Making a bootstrap see the offset charge of a loop of three Josephson junctions

Superconducting islands 1 and 2 and the ground, 0, are joined by the junctions 1–0 (area 2), 1–2 (area 0.75, flux phase π) and 2–0. A junction of the default area, 1, has capacitance C and Josephson energy 0.5, in units of e²/2C. H = 4(n − g)ᵀc⁻¹(n − g) + V, where c is the capacitance matrix in units of C, nⱼ = −i ∂/∂φⱼ counts Cooper pairs, with no cut-off, the offset charges are g = (0.4, 0), and
  V = −cos φ₁ − 0.5 cos φ₂ + 0.375 cos(φ₁ − φ₂).
Bound the ground energy E₀.

Bounds, including those on the charging energy, ε and the shift, are rounded outwards (lower ones down, upper ones up). Gaps and percentages come from the printed numbers.

Here c = [2.75, −0.75; −0.75, 1.75], so the charging energy at g = 0 is (28n₁² + 24n₁n₂ + 44n₂²)/17. With the offsets it is (700n₁² + 600n₁n₂ + 1100n₂² − 560n₁ − 240n₂ + 112)/425. With uⱼ = exp(iφⱼ), n − g has the same commutators as n, so squares alone can't prove more than the ground energy at g = 0. But charges are integers, which makes each of these products P nonnegative:
  n₁(n₁ − 1), n₂(n₂ − 1), (n₁ + n₂)(n₁ + n₂ − 1), (n₁ − n₂)(n₁ − n₂ − 1)

Subtracting
  0.8n₁(n₁ − 1)
leaves the charging energy (360n₁² + 600n₁n₂ + 1100n₂² − 220n₁ − 240n₂ + 112)/425, which is at least 0.1822 for all real n. Its offset can only raise the energy, so E₀ ≥ 0.1822 + min ε, where ε is the local energy of any exp F under (72n₁² + 120n₁n₂ + 220n₂²)/85 + V. Take
  F = 0.61 cos φ₁ + 0.15 cos φ₂ − 0.11 cos(φ₁ − φ₂)
  ∂₁F = −0.61 sin φ₁ + 0.11 sin(φ₁ − φ₂)
  ∂₂F = −0.15 sin φ₂ − 0.11 sin(φ₁ − φ₂)
  ε = (−84556 − 192200 cos φ₁ − 43474 cos φ₂ + 66978 cos 2φ₁ + 27450 cos(φ₁ + φ₂) + 37325 cos(φ₁ − φ₂) + 12375 cos 2φ₂ − 4026 cos(2φ₁ − φ₂) − 13200 cos(φ₁ − 2φ₂) + 5203 cos(2φ₁ − 2φ₂))/425000
A sum of squares proves ε ≥ −0.55, so E₀ ≥ −0.3678. On the charge states (−1, 0), (0, −1), (0, 0), (1, 0), (2, 0),
  H = [1372/425, 0.1875, −0.5, 0, 0; 0.1875, 1452/425, −0.25, 0, 0; −0.5, −0.25, 112/425, −0.5, 0; 0, 0, −0.5, 252/425, −0.5; 0, 0, 0, −0.5, 1792/425],
and the vector (0.14, 0.06, 1, 0.7, 0.08) gives E₀ ≤ −0.175.

Level L imposes ⟨O†O⟩ ≥ 0 on products of up to L of V's exponentials, or up to L − 1 and one charge, and ⟨O†PO⟩ ≥ 0 on products of up to L − 1. The duals are checked exactly. The gap is the distance to the best upper bound, relative to the shift E₀(g) − E₀(0) ≈ 0.109.

L | free moments | lower bound without P | with P | gap | seconds
1 | 20 | −0.43 | −0.36 | 1.6 | 0.03
2 | 98 | −0.3060 | −0.1937 | 0.036 | 0.5
3 | 248 | −0.29958 | −0.189899 | 6.3×10⁻⁴ | 9

A trial state with all |nⱼ| ≤ 15 gives E₀ ≤ −0.189830. At g = 0, the last bound without P and a similar trial state put E₀(0) in [−0.29958, −0.299232], so the shift lies in [0.109333, 0.109750]. At level 2 the heaviest term with P is about 0.57 O†PO, with P = n₁(n₁ − 1) and O ≈ 1 − 0.1u₁ + 0.1u₂ − 0.1u₁⁻¹, rounded to tenths and without any smaller terms.

kept at level 2 (selected cases) | lower bound | part of the full gain
no P | −0.3060 | 0%
only ⟨P⟩ ≥ 0 | −0.2625 | 38.7%
only single islands' P | −0.1995 | 94.8%
only P = n₁(n₁ − 1) | −0.2007 | 93.8%
only P = n₂(n₂ − 1) | −0.3060 | 0%
only P = (n₁ + n₂)(n₁ + n₂ − 1) | −0.2072 | 88.0%
everything | −0.1937 | 100%

The last optimum without P has ⟨n⟩ = g, and its least ⟨P⟩ is ⟨n₁(n₁ − 1)⟩ = −0.12, which no integer charge allows.

As the first offset varies:

g₁ | E₀, from level 2 and a trial state
0 | [−0.3060, −0.2992]
0.1 | [−0.2988, −0.2896]
0.2 | [−0.274, −0.262]
0.3 | [−0.2334, −0.2251]